A moment bootstrap for the spinless t–V model on the square-octagon lattice at n = 1/4

Spinless fermions move on an infinite two-dimensional lattice with sites A, B, C and D in each cell. Each cell's bonds, with the far end's cell offset in brackets, are of two types:
  α (in squares): A–B, A–D, B–C, C–D, with t = 1
  β (between squares): A–C(1,0), B–D(0,1), with t = 1.5
Each site has three bonds.

  H = Σ_bonds [−t T_ij + V n_i n_j],

with T_ij = c†_i c_j + h.c. and n_i = c†_i c_i. Here V = 1.5. There are n = 1/4 fermions per site, or 1 per cell, and e is the ground-state energy per site. Which families of operators raise the lower bound on e most?

Bounds on e are rounded outwards (lower ones down, upper ones up), and a tiny safety margin can shift even round values. Gaps and percentages come from the rounded bounds.

For any operators O_a, the matrix ⟨O_a† O_b⟩ is positive semidefinite. The expectation values (moments) of a ground state averaged over the symmetries of H obey this. So the least energy of all symmetric moments that do, and that have the given density, is a lower bound, which a sum of squares certifies. Sites are named by position, so B10 is site B of cell (1,0). The equation of motion
  [c(A00), H] = −[c(B00) + c(D00)] − 1.5 c(C10) + 1.5 [n(B00) + n(D00) + n(C10)] c(A00)
suggests which O to try.

Positive density matrices on single bonds, kept throughout, give e ≥ −0.87501. At that optimum the amplitudes g = ⟨c†_i c_j⟩ around a site have Σg² = 3 × 0.250² ≈ 0.188, about at Pauli's limit ⟨n⟩(1 − ⟨n⟩) = 0.250 × 0.750 ≈ 0.188. Operators are taken from windows: those of radius 0 to 4, counted in bonds, around the sites A00 B00 D01 hold 3, 8, 15, 26 and 39 sites. Taking as O every c_i and c†_i in the largest window gives −0.67164. With windows of radius 0, 1, 2, 3 and 4 this bound is −0.87501, −0.71470, −0.68353, −0.67745 and −0.67164.

Upper bounds come from trial states. Uncorrelated sites, filled at random, have energy 9/64. A Hartree–Fock state with about equal densities on all sites gives e ≤ −0.60692. Separate strips holding 8/9 of the bonds, in matrix-product states of bond dimension 50, give e ≤ −0.56948. A gap is the distance from a lower bound to −0.60692, relative to the energy 9/64 + 0.60692 ≈ 0.74755 gained over the uncorrelated sites.

Each round now tries every remaining family and keeps the best. One-site operators fill the window of radius 4, and the others that of radius 3, which has 30 bonds. Here a pair i, j is a bond; a triple i, j, k is any three connected sites; l is two bonds from i; ñ_i = n_i − ½. Adjoints are included. The 6-site ρ is the density matrix of the sites A00 B00 C00 D00 D01 C10. A ground state also has ⟨[H, O]⟩ = 0, which is tried for number-conserving O of low degree whose equation needs no new moments. Each entry is the rise of the rounded lower bound, in percent of the distance 0.06472 from −0.67164 to the upper bound, and 0 stands for anything under 0.05.
family | new moments at first | round 1 | round 2
{n_i, c†_i c_j} | 240 | 0 | 0.7
c_i c_j | 55 | 0 | 0
ñ_i c_j | 348 | 48.1 | kept
ñ_i ñ_j | 55 | 0 | 0
c_i c_j c_k | 179 | 0 | 0
c†_i c_l | 235 | 0 | 0
c_i c_l | 121 | 0 | 0
ñ_i c_l | 681 | 0 | 14.7
6-site ρ | 202 | 30.8 | 12.5
⟨[H, O]⟩ = 0 | 0 | no equations | 0.7
Once ñ_i c_j is in, the gain from ñ_i c_l grows from 0% to 14.7%. Once ñ_i c_j is in, the gain from ⟨[H, O]⟩ = 0 grows from 0% to 0.7%.

In the ladder each row adds to those above it. The last columns are some uncertified means at one optimum. Sums and limits use their unrounded values.
added | moments | largest matrix | seconds for this solve alone | lower bound | gap | T_ij on α | n_i n_j on α | T_ij on β | n_i n_j on β | Σg² | Pauli's limit
bonds only | 5 | 2 | <0.1 | −0.87501 | 36% | 0.500 | 0.000 | 0.500 | 0.000 | 0.188 | 0.188
c_i | 57 | 39 | <0.1 | −0.67164 | 8.7% | 0.371 | 0.000 | 0.401 | 0.000 | 0.109 | 0.188
ñ_i c_j | 405 | 99 | 1 | −0.64051 | 4.5% | 0.356 | 0.008 | 0.402 | 0.007 | 0.104 | 0.188
ñ_i c_l | 1568 | 187 | 9 | −0.63102 | 3.2% | 0.364 | 0.013 | 0.395 | 0.012 | 0.105 | 0.188

From the bound −0.63102 after round 2, leaving out c_i costs 0.07643; ñ_i c_j costs 0.04062; ñ_i c_l costs 0.00949.

The gap 0.02410 of the best bound splits among the terms of H by the difference of their uncertified means:
term | coefficient per site | mean in the bound | in the best trial state | part of the gap
T_ij on α bonds | −1 | 0.3637 | 0.3790 | −0.015
n_i n_j on α bonds | 1.5 | 0.0133 | 0.0266 | 0.020
T_ij on β bonds | −0.75 | 0.3953 | 0.3829 | 0.009
n_i n_j on β bonds | 0.75 | 0.0123 | 0.0258 | 0.010

Result: −0.63102 ≤ e ≤ −0.60692, a gap of 3.2%.